Bottom of the lowest band, from local energies, in a hexagonal lattice with space group P6₃/m

A particle in the infinite continuum has H = −∇² + V, where

V = −0.6 C₁ − 0.5 C₂
C₁ = [sin x − sin y − sin(x − y)] sin z
C₂ = [sin(2x − y) − sin(x − 2y) − sin(x + y)] sin z

The coordinates are the phases bᵢ·r of the cell's reciprocal basis, so ∇² = ∂x² + ∂x∂y + ∂y² + 0.5∂z², with energies in units of ħ²b₁²/2m. Reciprocal vectors G = (h, j, l) have integer entries, and |G|² = h² + hj + j² + 0.5l². Bound the least energy E₀, which is measured from V's mean.

Bounds are rounded outwards (lower ones down, upper ones up). Percentages come from the printed numbers.

Term by term V ≥ −(0.6×3 + 0.5×3) = −3.3, and subdividing the cell proves V ≥ v = −1.56. To improve on E₀ ≥ −1.56, write H = (∇ + ∇S)†·(∇ + ∇S) + ε, with S real and periodic. Here ε = V + ∇²S − |∇S|² is the local energy of exp(−S). The first term is nonnegative and annihilates exp(−S), so min ε ≤ E₀ ≤ max ε (Barta).

Build S from C₁ and C₂. Each symmetrized wave C below has −∇²C = tC, so its coefficient in ∇Cᵢ·∇Cⱼ is that in CᵢCⱼ times (tᵢ + tⱼ − t)/2.

wave | t | size at most
C₁ | 1.5 | 3
C₂ | 3.5 | 3
C₃ = cos x + cos y + cos(x − y) | 1 | 3
C₄ = cos 2z | 2 | 1
C₅ = cos(2x − y) + cos(x − 2y) + cos(x + y) | 3 | 3
C₆ = [cos x + cos y + cos(x − y)] cos 2z | 3 | 3
C₇ = cos 2x + cos 2y + cos(2x − 2y) | 4 | 3
C₈ = [cos(2x − y) + cos(x − 2y) + cos(x + y)] cos 2z | 5 | 3
C₉ = [cos 2x + cos 2y + cos(2x − 2y)] cos 2z | 6 | 3
C₁₀ = cos(3x − y) + cos(2x − 3y) + cos(x + 2y) | 7 | 3
C₁₁ = cos(3x − 2y) + cos(2x + y) + cos(x − 3y) | 7 | 3
C₁₂ = cos 3x + cos 3y + cos(3x − 3y) | 9 | 3
C₁₃ = [cos(3x − y) + cos(2x − 3y) + cos(x + 2y)] cos 2z | 9 | 3
C₁₄ = [cos(3x − 2y) + cos(2x + y) + cos(x − 3y)] cos 2z | 9 | 3
C₁₅ = [cos 3x + cos 3y + cos(3x − 3y)] cos 2z | 11 | 3
C₁₆ = cos(4x − 2y) + cos(2x − 4y) + cos(2x + 2y) | 12 | 3
C₁₇ = [cos(4x − 2y) + cos(2x − 4y) + cos(2x + 2y)] cos 2z | 14 | 3

C₁² = 3/4 − (1/2) C₃ − (3/4) C₄ + (1/2) C₅ + (1/2) C₆ − (1/4) C₇ − (1/2) C₈ + (1/4) C₉, so |∇C₁|² = 9/8 − (1/2) C₃ − (3/8) C₄ + (1/8) C₇ + (1/2) C₈ − (3/8) C₉
C₁C₂ = −(1/4) C₁₀ + (1/4) C₁₁ + (1/4) C₁₃ − (1/4) C₁₄, so ∇C₁·∇C₂ = (1/4) C₁₀ − (1/4) C₁₁ − (1/2) C₁₃ + (1/2) C₁₄
C₂² = 3/4 − (3/4) C₄ − (1/2) C₅ + (1/2) C₈ + (1/2) C₁₂ − (1/2) C₁₅ − (1/4) C₁₆ + (1/4) C₁₇, so |∇C₂|² = 21/8 − (15/8) C₄ − C₅ + (1/2) C₈ − (1/2) C₁₂ + C₁₅ + (5/8) C₁₆ − (7/8) C₁₇

For S = s₁C₁ + s₂C₂, ε has mean −1.125 s₁² − 2.625 s₂², and its terms include C₁ times −0.6 − 1.5 s₁ and C₂ times −0.5 − 3.5 s₂.

The coefficients −0.4 and −1/7 would make ∇²S cancel V. Tuned for a term-by-term estimate, S = −0.27 C₁ − 0.14 C₂ gives
ε = −0.1334625 − 0.195 C₁ − 0.01 C₂ + 0.03645 C₃ + 0.0640875 C₄ + 0.0196 C₅ − 0.0091125 C₇ − 0.04625 C₈ + 0.0273375 C₉ − 0.0189 C₁₀ + 0.0189 C₁₁ + 0.0098 C₁₂ + 0.0378 C₁₃ − 0.0378 C₁₄ − 0.0196 C₁₅ − 0.01225 C₁₆ + 0.01715 C₁₇.
The waves add up to at most 1.6120 in size, so E₀ ≥ −1.746, which is no better than v.

Tuned for the true minimum, S = −0.27 C₁ − 0.11 C₂ gives
ε = −0.113775 − 0.195 C₁ − 0.115 C₂ + 0.03645 C₃ + 0.050025 C₄ + 0.0121 C₅ − 0.0091125 C₇ − 0.0425 C₈ + 0.0273375 C₉ − 0.01485 C₁₀ + 0.01485 C₁₁ + 0.00605 C₁₂ + 0.0297 C₁₃ − 0.0297 C₁₄ − 0.0121 C₁₅ − 0.0075625 C₁₆ + 0.0105875 C₁₇.
At (π, π/2, 3π/2), ε ≈ −0.499, and subdivision proves −0.554 ≤ ε ≤ 0.51 everywhere.

Since min ε is concave in S, it can be maximized numerically, and then proved by subdivision. The listed waves join S in order of their terms' sizes in the last ε above. The shortfall is measured from the upper end of −0.2446 ≤ E₀ ≤ −0.2445, which Ritz's method and a Schur complement give in 567 fully symmetric functions (the ground state is positive, so it has that symmetry).

waves in S | rounded coefficients of C₁, C₂ | E₀ ≥ | relative shortfall | time
C₁ and C₂ | −0.27, −0.11 | −0.554 | 127% | 0.2 s
+ C₃, C₈ | −0.31, −0.11 | −0.466 | 91% | 0.2 s
+ C₉, C₁₃, C₁₄ | −0.35, −0.12 | −0.423 | 73% | 0.5 s
+ C₄, C₅, C₁₀, C₁₁, C₁₅ | −0.35, −0.13 | −0.335 | 37% | 0.6 s
+ C₆, C₇, C₁₂, C₁₆, C₁₇ | −0.36, −0.13 | −0.308 | 26% | 0.8 s
+ 17 more from the previous row's ε | −0.39, −0.14 | −0.265 | 8.4% | 1.7 s

Add one wave to C₁ and C₂ and optimize again, for six of the 15 others. C₃ with a rounded coefficient of 0.060 gives E₀ ≥ −0.504 (removing 16% of the shortfall), C₄ with 0.031 gives −0.502 (17%), C₈ with −0.0097 gives −0.536 (5.8%), C₉ with 0.0057 gives −0.515 (13%) and C₁₄ with −0.0048 gives −0.534 (6.5%). C₁₃ removes little or nothing.

Second-order perturbation theory gives −0.6²×(3/4)/1.5 − 0.5²×(3/4)/3.5 ≈ −0.2336, which is provably too high, by about 4.5% of |E₀|.